Umbrella motion of 1-naphthylamine

Let x measure the pyramidal distortion at N in 1-naphthylamine (SMILES Nc1cccc2ccccc12), as mass-weighted distance from planarity along a relaxed path, in units of 0.97 √u Å. In cm⁻¹, on the whole line,

H = −17.9 d²/dx² + V, V = −2316x² + 1986x⁴.

V was fitted to MP2/def2-TZVP energies for |x| ≤ 1.2 (rms error 10 cm⁻¹); the rounded numbers define H. Bound the lowest even and odd levels, E₀ and E₁, and their difference δ. All claims are about this model, not about experiment.

Bounds, including derived ones and any figure marked "at most", are rounded outwards (lower ones down, upper ones up). Widths, ratios and the percentage come from the printed numbers.

V has minima of −675.2 at x = ±0.764, with harmonic quantum 575.9. A tangent to V as a function of x² is an oscillator that lies under it:

V ≈ −682.9 + 13.1808x² + 1986(x² − 0.5864)².

Dropping the last term gives E₀ ≥ −668, from −682.9 + √(17.9·13.1808). That falls short of the best upper bound below by 97% of the zero-point energy, 266.8. The tangent at x² = 0.61 gives E₁ ≥ −608, from −739.0 + 3√(17.9·106.92).

Bazley and Fox keep part of what was dropped: R² ≥ RPR for any projector P. For that take

V = −3356.34 + 2847.6x² + 1986(x² − 1.3)².

Its oscillator has states |n⟩ at −3356.34 + 225.770(2n + 1), and R = x² − 1.3 has ⟨n|R|n⟩ = 0.03964(2n + 1) − 1.3 and ⟨n + 2|R|n⟩ = 0.03964√((n + 1)(n + 2)). The rest of V is 1986R². With P on the first N states of a given parity, only finitely many levels move. For N = 1, R|0⟩ = −1.26|0⟩ + 0.05606|2⟩, so the even block is

[24.2, −140.3; −140.3, −2221.2],

with lowest eigenvalue at least −2230; the first unmoved even level is −1324. The smaller of the two bounds E₀, and is still below the tangent bound. Upper ends in the table are Ritz values in the same N + 1 states.

N | E₀ | E₁ | δ | width/final δ | time
1 | [−2230, −152] | [−1785, −200] | [−1633, 2030] | 590 | 9 ms
2 | [−1347, −311] | [−924, −354] | [−613, 993] | 260 | 7 ms
4 | [−414.2, −408.1] | [−408.5, −401.7] | [−1, 13] | 2.2 | 8 ms
6 | [−408.442, −408.380] | [−402.177, −402.126] | [6.20, 6.32] | 0.019 | 10 ms
8 | [−408.3894, −408.3880] | [−402.13213, −402.13112] | [6.2558, 6.2583] | 0.00040 | 10 ms
10 | [−408.388184, −408.388162] | [−402.131296, −402.131260] | [6.256866, 6.256924] | 9.3×10⁻⁶ | 10 ms

The two brackets separate at N = 6. At N = 4 the lower bound on E₀ is off by at most 5.9 and the upper one by at most 0.29. The last row also gives E₂ in [−13.24606, −13.24587] and E₃ in [109.77901, 109.77919]. Since E₀ < V(0) = 0, the ground state of 1-naphthylamine dips at planarity; the higher eigenvalues of the last row's matrices show that exactly 3 levels lie below the barrier. The splitting is 187.57 to 187.58 GHz. E₃ − E₂ is 20 times δ. The semiclassical estimate 575.9·exp(−3.198)/√(eπ) = 8.05, with the barrier integral at the harmonic level, is 1.29 times δ.

With the same V and other masses, and R chosen afresh for each:

change | kinetic coefficient | N | E₀ | δ | lower end/6.256866
D for H on N | 10.3 | 12 | [−467.051, −467.050] | [0.79136, 0.79138] | 0.126
T for H on N | 7.48 | 12 | [−496.188, −496.187] | [0.17920, 0.17922] | 0.0286

Gaps and ratios use the printed bounds unless stated. Intermediate decimals and uncertified values are each rounded from full precision. The final bounds are the row N = 10, and the worked block is the row N = 1.